Bounds without integrals for a linear rotor in an axial field

(a) A linear rotor has H = L² + V with V = cos²θ + 10 cos³θ, in units of its rotational constant. E₀ is its lowest energy with L_z = 2. Enclose E₀ between the extremes of local energies.
(b) As in (a), with V = 6 cos²θ + 10 cos³θ.
(c) As in (a), with V = 16 cos²θ + 10 cos³θ.

Bounds are rounded outwards (lower ones down, upper ones up). Gaps and percentages come from the rounded numbers as printed.

(a) Writing ψ = f(θ) sin²θ e^(2iϕ) turns H into −∇² + V on f, where ∇²f = f″ + 5f′ cot θ, with weight sin⁵θ, and V gains the constant 6. With c = cos θ ∈ [−1, 1] and the constant 6 included, V = 10c³ + c² + 6.

The positive function φ = exp(−∫W dθ) has the local energy U = Hφ/φ = V + div W − W², where div W = W′ + 5W cot θ. Barta's inequality gives E₀ ≥ inf U. If φ has finite energy, its energy is an average of U, so E₀ ≤ sup U too.

With W = ac² sin θ, U = a²c⁶ − a²c⁴ + (8a + 10)c³ + c² − 2ac + 6, and inf U is largest near a = −1.73. For W = −2c² sin θ,
  div W = 4c − 16c³ and W² = 4c⁴ − 4c⁶
  U = 4c⁶ − 4c⁴ − 6c³ + c² + 4c + 6
  U − 19/4 = 4c⁶ − 4c⁴ − 6c³ + c² + 4c + 5/4 = (c + 1/2)²(1 − c)[(1 − c)[4(c + 1/2)² + 2] + 2] + c²/4 ≥ 0
so E₀ ≥ 19/4 = 4.75.

The same form can make sup U small instead. For W = −(5c²/3) sin θ,
  div W = 10c/3 − 40c³/3 and W² = 25c⁴/9 − 25c⁶/9
  U = 25c⁶/9 − 25c⁴/9 − 10c³/3 + c² + 10c/3 + 6
  186/25 − U = (c − 3/5)²[(c + 1)[(1 − c)[(25/9)(c + 3/5)² + 2] + 14/15] + 116/4275] + (1024/4275)(c − 39/160)² ≥ 0
so E₀ ≤ 186/25 = 7.44. Here φ is smooth and bounded.

So 4.75 ≤ E₀ ≤ 7.44, a gap of 18% of the height above the bottom of the well (14.9). Numerically (uncertified) E₀ ≈ 5.863. On the same scale the lower bound misses it by 7.5%, and the upper by 11%.

(b) With c = cos θ ∈ [−1, 1] and the constant 6 included, V = 10c³ + 6c² + 6.

With W = ac² sin θ, U = a²c⁶ − a²c⁴ + (8a + 10)c³ + 6c² − 2ac + 6, and inf U is largest near a = −0.653. For W = −c² sin θ,
  div W = 2c − 8c³ and W² = c⁴ − c⁶
  U = c⁶ − c⁴ + 2c³ + 6c² + 2c + 6
  U − 23/4 = c⁶ − c⁴ + 2c³ + 6c² + 2c + 1/4 = 4(c + 1/4)² + c²(c + 1)²[(c − 1)² + 1] ≥ 0
so E₀ ≥ 23/4 > 5.7.

The same form can make sup U small instead. For W = −(5c²/3) sin θ,
  div W = 10c/3 − 40c³/3 and W² = 25c⁴/9 − 25c⁶/9
  U = 25c⁶/9 − 25c⁴/9 − 10c³/3 + 6c² + 10c/3 + 6
  12 − U = (c + 1)(1 − c)[(c − 2/3)²[(25/9)(c + 2/3)² + 200/81] + (1058/243 − 10c/243)] ≥ 0
so E₀ ≤ 12. Here φ is smooth and bounded.

So 5.7 ≤ E₀ ≤ 12.0, a gap of 59% of the height above the bottom of the well (10.6). Numerically (uncertified) E₀ ≈ 6.61. On the same scale the lower bound misses it by 8.6%, and the upper by 51%.

(c) With c = cos θ ∈ [−1, 1] and the constant 6 included, V = 10c³ + 16c² + 6.

With W = (bc² + ac) sin θ, U = b²c⁶ + 2abc⁵ + (a² − b²)c⁴ + (−2ab + 8b + 10)c³ + (−a² + 7a + 16)c² − 2bc + 6 − a, and inf U is largest near a = −1.48 and b = −0.703. For W = (−c² − 3c/2) sin θ,
  div W = −8c³ − 21c²/2 + 2c + 3/2 and W² = −c⁶ − 3c⁵ − 5c⁴/4 + 3c³ + 9c²/4
  U = c⁶ + 3c⁵ + 5c⁴/4 − c³ + 13c²/4 + 2c + 15/2
  U − 36/5 = c⁴(c + 3/2)² + (c + 1/4)²[(1 − c)(c + 3/2) + 1/16] + 2(c + 5/16)² + 9/1280 ≥ 0
so E₀ ≥ 36/5 = 7.2.

The same form can make sup U small instead. For W = (−13c²/8 − 19c/8) sin θ,
  div W = −13c³ − 133c²/8 + 13c/4 + 19/8 and W² = −169c⁶/64 − 247c⁵/32 − 3c⁴ + 247c³/32 + 361c²/64
  U = 169c⁶/64 + 247c⁵/32 + 3c⁴ − 343c³/32 − 401c²/64 + 13c/4 + 67/8
  44/5 − U = (c − 1/5)²[(c + 1)(1 − c)[(169/64)(c + 108/65)² + 351/200] + (19/50 − 267c/1000)] + (1/2)(c + 1/5)² + (7/250 − 127c/6250) ≥ 0
so E₀ ≤ 44/5 = 8.8. Here φ is smooth and bounded.

So 7.20 ≤ E₀ ≤ 8.80, a gap of 20% of the height above the bottom of the well. Numerically (uncertified) E₀ ≈ 7.812. On the same scale the lower bound misses it by 7.8%, and the upper by 13%.